Quantum bond vibrations in a C₂₈H₁₆ skeleton with seven six-membered rings

In a Su–Schrieffer–Heeger model without Coulomb terms, 28 π electrons in all, each of spin ½, move on 28 carbon atoms, bonded along 1–2–3–4–5–6–1, 4–10–11–12–13–14–15–16–17–18–19–20–21–22–23–18, 5–7–8–9–10, 8–19, 9–24–13, 14–28–27–26–25–15, 17–24. The one-electron matrix h has −t on each of the 34 bonds, and each t is the coordinate of its own untruncated oscillator, with the potential (t − 1)²/κ and the quantum ω. In units of an unstrained bond's hopping, κ = 1 and ω = 0.2. Enclose the ground energy E, counted from the free oscillators' zero-point energy.

Bounds are rounded outwards (lower ones down, upper ones up), and both terms of a bond's energy are rounded so as to lower it. The tables' gaps come from the printed numbers.

At t = 1, det(x + h) = (x − 1)²(x + 1)²(x¹² + 2x¹¹ − 14x¹⁰ − 24x⁹ + 76x⁸ + 100x⁷ − 208x⁶ − 174x⁵ + 295x⁴ + 108x³ − 186x² − 2x + 27)(x¹² − 2x¹¹ − 14x¹⁰ + 24x⁹ + 76x⁸ − 100x⁷ − 208x⁶ + 174x⁵ + 295x⁴ − 108x³ − 186x² + 2x + 27). The occupied Hückel levels are −2.646, −2.312, −2.189, −1.911, −1.648, −1.585, −1.405, −1.225, −1.141, −1.000, −1.000, −0.764, −0.680, −0.396, which before rounding give −39.805. A Lewis structure that doubles 1–6, 2–3, 4–5, 7–8, 9–24, 10–11, 12–13, 14–28, 15–25, 16–17, 18–23, 19–20, 21–22, 26–27, at t = 2, gives E ≤ −14·3 = −42.

At any geometry the electrons' energy is at least −tr|X|, with X = h − μ, and tr|X| ≤ tr(A + XA⁻¹X)/2 for every matrix A > 0. That is quadratic in the t's, so H lies above a set of softened harmonic oscillators. For μ = 0 and a diagonal A, each atom adds −A/2. A bond gains −ct², with c the mean of 1/A on its two atoms, and its ground energy is −c/(1 − κc) + (ω/2)(√(1 − κc) − 1).
A = 2.6, as in McClelland's bound, gives E ≥ −28·1.3 − 34(0.625 + 0.0216) = −58.3844. Better, take A = 2.4 on the 16 atoms with two bonds and 2.8 on the twelve atoms with three bonds:
ten bonds of type 2–2: c = 5/12, 1 − κc = 7/12, energy −0.7143 − 0.0237
twelve bonds of type 2–3: c = 65/168, 1 − κc = 103/168, energy −0.6311 − 0.0217
twelve bonds of type 3–3: c = 5/14, 1 − κc = 9/14, energy −0.5556 − 0.0199
So E ≥ −(16·2.4 + 12·2.8)/2 − 10·0.738 − 12·0.6528 − 12·0.5755 = −58.1196.

From above, relaxing the bonds to t = 1 + κp, with p the bond order, moves the levels to −4.08, −3.63, −3.47, −3.09, −2.64, −2.57, −2.19, −1.92, −1.80, −1.68, −1.61, −1.28, −1.14, −0.77, at an elastic cost of 12.025. From the unrounded levels, that determinant gives E ≤ −51.763, and mixing in states with one phonon and one electron–hole pair gives E ≤ −52.015 (50 ms). The unrounded levels' HOMO–LUMO gap goes from 0.791 to 1.547. The tables give upper minus lower bound relative to the upper bound's gain over Hückel, here 12.210. The choice A = |X|, with μ at the Fermi level, makes the inequality exact at one geometry. At the relaxed one its diagonal is 2.21, 2.19, 2.16, 2.43, 2.49, 2.14, 2.04, 2.43, 2.42, 2.42, 2.16, 2.16, 2.42, 2.43, 2.49, 2.04, 2.43, 2.43, 2.43, 2.17, 2.21, 2.21, 2.17, 2.42, 2.14, 2.21, 2.19, 2.16. The first two rows are worked above, and each later bound is a separate certificate with a full matrix A.
A | E ≥ | gap
a number | −58.3844 | 52%
by number of bonds | −58.1196 | 50%
|X| with every t ≈ 1.58 | −53.309 | 11%
|X| at the relaxed geometry | −52.868 | 7.0%
optimized (10 ms) | −52.841 | 6.8%

At the relaxed geometry the comparison potential touches the true one and is convex, so for classical nuclei that geometry is the global minimum (to 10⁻⁶ in energy). The optimized A leaves frequencies of 0.56 to 0.81 times ω. Against the determinant it loses 1.078, 2.3% of that in the potential's minimum and 97.7% in zero-point energy, while the phonon admixture gains 0.252. Uncertified:
bonds | Hückel p | relaxed t | mean t in the lower bound
1–2, 26–27 | 0.62 | 1.58 | 1.58
1–6, 25–26 | 0.71 | 1.74 | 1.72
2–3, 27–28 | 0.70 | 1.73 | 1.71
3–4, 14–28 | 0.59 | 1.57 | 1.56
4–5, 14–15 | 0.53 | 1.57 | 1.54
4–10, 13–14 | 0.47 | 1.45 | 1.44
5–6, 15–25 | 0.56 | 1.55 | 1.54
5–7, 15–16 | 0.54 | 1.50 | 1.51
7–8, 16–17 | 0.68 | 1.74 | 1.70
8–9, 17–24 | 0.49 | 1.46 | 1.46
8–19, 17–18 | 0.42 | 1.35 | 1.37
9–10, 13–24 | 0.56 | 1.60 | 1.58
9–24 | 0.53 | 1.51 | 1.51
10–11, 12–13 | 0.56 | 1.53 | 1.53
11–12 | 0.73 | 1.77 | 1.74
18–19 | 0.56 | 1.60 | 1.57
18–23, 19–20 | 0.61 | 1.62 | 1.60
20–21, 22–23 | 0.68 | 1.69 | 1.68
21–22 | 0.64 | 1.64 | 1.62

one change | range of relaxed t | E ≥, relaxed A | E ≥, optimized A | E ≤ | gap
ω = 0.03 | as above | −51.930 | −51.929 | −51.805 | 1.0%
ω = 0.3 | as above | −53.420 | −53.362 | −52.123 | 10%
ω = 0.5 | as above | −54.524 | −54.373 | −52.313 | 16%
ω = 1 | as above | −57.283 | −56.762 | −52.691 | 32%
κ = 0.1 | 1.04 to 1.07 | −41.142 | −41.141 | −41.034 | 8.7%
κ = 0.2 | 1.08 to 1.15 | −42.468 | −42.465 | −42.260 | 8.4%
κ = 0.3 | 1.12 to 1.22 | −43.787 | −43.781 | −43.483 | 8.1%
κ = 1.2 | 1.40 to 1.93 | −55.434 | −55.401 | −54.452 | 6.5%
κ = 1.5 | 1.47 to 2.18 | −59.270 | −59.228 | −58.111 | 6.1%